Casimir inequalities for a spin-(1, ½) Heisenberg strip with two sites, one triangle and two pentagons per cell

Each cell n ∈ ℤ has spins aₙ and bₙ of lengths 1 and ½ (ħ = 1), and

H = Σₙ [2 (aₙ·bₙ + aₙ·aₙ₊₂) − aₙ·bₙ₊₁ − bₙ·aₙ₊₂].

Bound the ground-state energy per cell, e, in exact rationals by adding angular momenta.

Bounds and percentage ranges are rounded outwards (lower ends down, upper ends up), but a fraction's decimal after ≈ is rounded to the nearest. The gap and percentages come from the printed bounds.

Averaged over n, let x = ⟨aₙ·bₙ⟩, y = ⟨aₙ·bₙ₊₁⟩, z = ⟨aₙ·aₙ₊₂⟩ and u = ⟨bₙ·aₙ₊₂⟩, so that e = 2x − y + 2z − u. A block here is two groups of spins, with one coupling inside each and one between them. The pairs in a group of total length A add up to [A(A + 1) − Σs(s + 1)]/2, and groups of lengths A ≥ B have a scalar product in [−B(A + 1), AB]. A block's lowest level is a linear inequality on the means, and a linear program combines these.

Single bonds give x ≥ −1, y ≤ 1/2, z ≥ −2 and u ≤ 1/2, so e ≥ −2 − 1/2 − 4 − 1/2 = −7.

Blocks of three spins:
- a₃·(a₁ + a₅) ≥ −1×(2 + 1), so z ≥ −3/2 (the last optimum had −2).
Then e = 2x − y + 2z − u ≥ −2 − 1/2 − 3 − 1/2 = −6. An optimal point is x = −1, y = 1/2, z = −3/2, u = 1/2.

Blocks of four spins:
- a₃·(a₁ + b₃ + a₅) ≥ −1×(5/2 + 1), so x + 2z ≥ −7/2 (was −4).
Then e = x + (x + 2z) − y − u ≥ −1 − 7/2 − 1/2 − 1/2 = −11/2 = −5.5. An optimal point is x = −1, y = 1/2, z = −5/4, u = 1/2. Such blocks of five or six gain nothing in x, y, z and u alone.

Bring in the uncoupled p = ⟨bₙ·bₙ₊₁⟩ and q = ⟨aₙ·bₙ₊₂⟩, which must cancel in the end:
- With a₁ + b₁ of length ½ or 3/2, −3 b₂·(a₁ + b₁) + a₁·b₁ is at least −3/4 − 1 = −7/4 or −9/4 + 1/2 = −7/4, so x − 3y − 3p ≥ −7/4.
- With a₃ + b₃ of length ½ or 3/2, (a₁ + a₅)·(a₃ + b₃) + 2 a₃·b₃ is at least −3/2 − 2 = −7/2 or −9/2 + 1 = −7/2, so 2x + 2z + u + q ≥ −7/2.
- With b₂ + b₃ of length 0 or 1, −a₁·(b₂ + b₃) + b₂·b₃ is at least 0 − 3/4 = −3/4 or −1 + 1/4 = −3/4, so −y + p − q ≥ −3/4.
Then e = (1/3)x + (1/6)(x − 3y − 3p) + (1/2)(x + 2z) + (1/2)(2x + 2z + u + q) + (1/2)(−y + p − q) − (3/2)u ≥ −1/3 − 7/24 − 7/4 − 7/4 − 3/8 − 3/4 = −21/4 = −5.25. An optimal point is x = −1, y = 1/4, z = −5/4, u = 1/2, p = 0, q = 1/2.

Bring in the uncoupled r = ⟨bₙ·bₙ₊₂⟩ and t = ⟨aₙ·aₙ₊₄⟩, which must cancel in the end:
- With a₁ + b₁ and b₂ + b₃ of lengths (½, 0), (½, 1), (3/2, 0) or (3/2, 1), −6 (a₁ + b₁)·(b₂ + b₃) + 4 a₁·b₁ + 3 b₂·b₃ is at least 0 − 4 − 9/4 = −25/4, −3 − 4 + 3/4 = −25/4, 0 + 2 − 9/4 = −1/4 or −9 + 2 + 3/4 = −25/4, so 4x − 6y − 3p − 6q − 6r ≥ −25/4.
- With a₁ + b₃ + a₅ of length ½, 3/2 or 5/2, 5 a₃·(a₁ + b₃ + a₅) + 2 (a₁·b₃ + a₁·a₅ + b₃·a₅) is at least −5 − 4 = −9, −25/2 − 1 = −27/2 or −35/2 + 4 = −27/2, so 5x + 10z + 2u + 2q + 2t ≥ −27/2.
- With a₁ + a₅ and a₃ + b₃ of lengths (0, ½), (0, 3/2), (1, ½), (1, 3/2), (2, ½) or (2, 3/2), 4 (a₁ + a₅)·(a₃ + b₃) + a₁·a₅ + 8 a₃·b₃ is at least −10, 2, −13, −7, −13 or −13, so 8x + 8z + 4u + 4q + t ≥ −13.
- With a₁ + b₃ of length ½ or 3/2, 3 b₁·(a₁ + b₃) + a₁·b₃ is at least −9/4 − 1 = −13/4 or −15/4 + 1/2 = −13/4, so 3x + q + 3r ≥ −13/4.
- With a₁ + b₃ of length ½ or 3/2, −3 a₅·(a₁ + b₃) + 2 a₁·b₃ is at least −3/2 − 2 = −7/2 or −9/2 + 1 = −7/2, so −3u + 2q − 3t ≥ −7/2.
Then e = (1/27)(x − 3y − 3p) + (7/81)(4x − 6y − 3p − 6q − 6r) + (73/405)(5x + 10z + 2u + 2q + 2t) + (2/81)(8x + 8z + 4u + 4q + t) + (14/81)(3x + q + 3r) + (10/27)(−y + p − q) − (29/27)u + (52/405)(−3u + 2q − 3t) ≥ −7/108 − 175/324 − 73/30 − 26/81 − 91/162 − 5/18 − 29/54 − 182/405 = −140/27 ≈ −5.1852. An optimal point is x = −17/18, y = 17/54, z = −67/54, u = 1/2, p = −5/108, q = 7/18, r = −29/108, t = 25/27.

All two-group blocks of up to six among nine consecutive spins (ordered a₁, b₁, a₂, …), with 16 unknowns, give e ≥ −5.1600 from 15 inequalities, a separate certificate that is not printed. The uncoupled p, q, r and t were picked with hindsight, by trying subsets of the means in this program's certificate.

From above, take products of blocks in which two groups at full length are coupled to their least total spin. The projection theorem gives the moments, and a bond between blocks has their product. Periods of 1, 2, 3 and 4 cells were searched.
- Single spins, repeated every four cells: point a₁, a₂, b₃, b₄ up and b₁, b₂, a₃, a₄ down. Then x = −1/2, y = (−2×1/2 + 2×1/2)/4 = 0, z = −1 and u = 1/2, so e ≤ −7/2 = −3.5.
- Pairs: nothing lower was found.
- Up to four spins, repeated every four cells: couple a₁ + b₃ (spin 3/2) with b₁ + a₃ (spin 3/2) to a singlet, so that, for example, ⟨a₁·a₃⟩ = −5/3, ⟨b₁·b₃⟩ = −5/12 and ⟨a₁·b₁⟩ = −5/6; likewise a₂ + b₄ with b₂ + a₄. Then x = −5/6, y = 0, z = (−2×5/3 + 2×0)/4 = −5/6 and u = (2×1/2 + 2×0)/4 = 1/4, so e ≤ −43/12 ≈ −3.5833.

Numerically, weighted clusters of 10 spins certify e ≥ −4.875 (1 s for the best cluster tried), and a matrix-product state of bond dimension 32 certifies e ≤ −4.530 (2 s). The gap between the rational bounds −5.1600 (from all two-group blocks) and −43/12 is 1.58, about 35% of |e| ≈ 4.530. By the numerical bounds, the rational lower bound's own error is 18 to 40% of that gap.

The matrix-product state has x = −0.781, y = 0.111, z = −1.204, u = 0.450, p = −0.019, q = 0.424, r = −0.260 and t = 0.728 (uncertified). Its excess over −140/27, which includes its own error, is the sum of each inequality's slack times its multiplier:

inequality | slack | multiplier | product
x − 3y − 3p ≥ −7/4 | 0.693 | 1/27 | 0.026
4x − 6y − 3p − 6q − 6r ≥ −25/4 | 1.533 | 7/81 | 0.132
5x + 10z + 2u + 2q + 2t ≥ −27/2 | 0.759 | 73/405 | 0.137
8x + 8z + 4u + 4q + t ≥ −13 | 1.344 | 2/81 | 0.033
3x + q + 3r ≥ −13/4 | 0.551 | 14/81 | 0.095
−y + p − q ≥ −3/4 | 0.196 | 10/27 | 0.073
u ≤ 1/2 | 0.050 | 29/27 | 0.054
−3u + 2q − 3t ≥ −7/2 | 0.814 | 52/405 | 0.105

These products, from the rounded means, add up to 0.655.